Ground state of a quantum tree with three Dirichlet ends

The wires are AB, AC, AD, CE, CF, FG, FH, FI, HJ, HK, KL, KM, MN, IO, IO, MO of length 1. On each, the Hamiltonian is −d²/dx². At an end marked O, ψ = 0. At the vertices A to N, ψ is continuous and its outgoing slopes add up to zero. Bound the lowest level λ₁.

Bounds are rounded outwards (lower ones down, upper ones up), and the tabulated energies are rounded up. Gaps come from the printed bounds.

The total length is 16, and cutting AB, AC, AD, CE, CF, FG, HJ, KL or MN would isolate a part from O, so rearrangement onto an interval with one free end gives λ₁ ≥ π²/1024 ≥ 0.00963.

The torsion function w solves −w″ = 1. Its vertex values, named after the vertices, obey Σ(own − neighbour's)/ℓ = Σℓ/2, summed over a vertex's wires, of lengths ℓ:

6A − 2B − 2C − 2D = 3
−2A + 2B = 1
−2A + 6C − 2E − 2F = 3
−2A + 2D = 1
−2C + 2E = 1
−C + 4F − G − H − I = 2
−2F + 2G = 1
−2F + 6H − 2J − 2K = 3
−2F + 6I = 3
−2H + 2J = 1
−2H + 6K − 2L − 2M = 3
−2K + 2L = 1
−2K + 6M − 2N = 3
−2M + 2N = 1

So (A, B, C, D, E, F, G, H, I, J, K, L, M, N) = (406, 417, 351, 417, 362, 252, 263, 255, 95, 266, 214, 225, 129, 140)/22.

wire | ℓ | w, with x from the first end | maximum | ∫w | ∫w²
AB | 1 | 203/11 + x − x²/2 | 417/22 at B | 620/33 | 353.0
AC | 1 | 203/11 − 2x − x²/2 | 203/11 at A | 17.29 | 299.4
AD | 1 | 203/11 + x − x²/2 | 417/22 at D | 620/33 | 353.0
CE | 1 | 351/22 + x − x²/2 | 181/11 at E | 16.29 | 265.3
CF | 1 | 351/22 − 4x − x²/2 | 351/22 at C | 455/33 | 191.8
FG | 1 | 126/11 + x − x²/2 | 263/22 at G | 389/33 | 139.0
FH | 1 | 126/11 + 7x/11 − x²/2 | 11.66 at x = 7/11 | 383/33 | 134.7
FI | 1 | 126/11 − 73x/11 − x²/2 | 126/11 at F | 263/33 | 67.8
HJ | 1 | 255/22 + x − x²/2 | 133/11 at J | 11.92 | 142.2
HK | 1 | 255/22 − 15x/11 − x²/2 | 255/22 at H | 10.74 | 115.7
KL | 1 | 107/11 + x − x²/2 | 225/22 at L | 332/33 | 101.2
KM | 1 | 107/11 − 37x/11 − x²/2 | 107/11 at K | 260/33 | 63.3
MN | 1 | 129/22 + x − x²/2 | 70/11 at N | 6.20 | 38.4
IO | 1 | 95/22 − 42x/11 − x²/2 | 95/22 at I | 74/33 | 6.6
IO | 1 | 95/22 − 42x/11 − x²/2 | 95/22 at I | 74/33 | 6.6
MO | 1 | 129/22 − 59x/11 − x²/2 | 129/22 at M | 3.02 | 12.0

For a positive function, the least value of −w″/w is a lower bound (Barta), so λ₁ ≥ 1/max w ≥ 0.05275. As a trial state, w gives λ₁ ≤ ∫w/∫w² ≈ 170.61/2290.0, at most 0.07451.

A bound on λ₂ comes from the trace of the Green function. Between vertices it is the inverse R of the conductance matrix, and 11R has the lower triangle

A: 34
B: 34 45
C: 23 23 23
D: 34 34 23 45
E: 23 23 23 23 34
F: 12 12 12 12 12 12
G: 12 12 12 12 12 12 23
H: 9 9 9 9 9 9 9 15
I: 4 4 4 4 4 4 4 3 5
J: 9 9 9 9 9 9 9 15 3 26
K: 6 6 6 6 6 6 6 10 2 10 14
L: 6 6 6 6 6 6 6 10 2 10 14 25
M: 3 3 3 3 3 3 3 5 1 5 7 7 9
N: 3 3 3 3 3 3 3 5 1 5 7 7 9 20

Setting ψ = 0 at all vertices lowers no level, and reduces Σ1/λₙ by T = Σℓ(Rᵤᵤ + Rᵤᵥ + Rᵥᵥ)/3 = (113 + 80 + 113 + 80 + 47 + 47 + 36 + 21 + 56 + 39 + 53 + 30 + 38 + 5 + 5 + 9)/33 = 772/33. It leaves the lowest levels π² and π². So 1/λ₁ ≤ T + 1/π², or λ₁ ≥ 0.04256, and 1/λ₂ ≤ T + 2/π² − 1/0.07451, or λ₂ ≥ 0.0982.

With more digits, the energy of w is 170.6061/2289.968 ≈ 0.0745015, and its variance is 16/2289.968 − 0.0745015² ≈ 0.0014365. Temple's bound is 0.0745015 − 0.0014365/(0.0982 − 0.0745015), so λ₁ ≥ 0.01388, no better than Barta's 0.05275. Each further step solves −v″ = w and replaces w by v. The table gives its energy and variance, and Temple's bound both with λ₂ ≥ 0.0982 and with λ₂ ≥ 0.239, which an exact count of levels proves.

step | upper | variance | lower, with 0.0982 | with 0.239 | smaller gap/upper | time so far
1 | 0.074502 | 0.0014365 | 0.01388 | 0.06576 | 12% | <1 ms
2 | 0.07144 | 4.56×10⁻⁵ | 0.06973 | 0.07116 | 0.39% | 4 ms
3 | 0.0711974 | 3.93×10⁻⁶ | 0.071051 | 0.071173 | 0.034% | 6 ms
4 | 0.07117611 | 3.45×10⁻⁷ | 0.0711633 | 0.0711740 | 0.0030% | 9 ms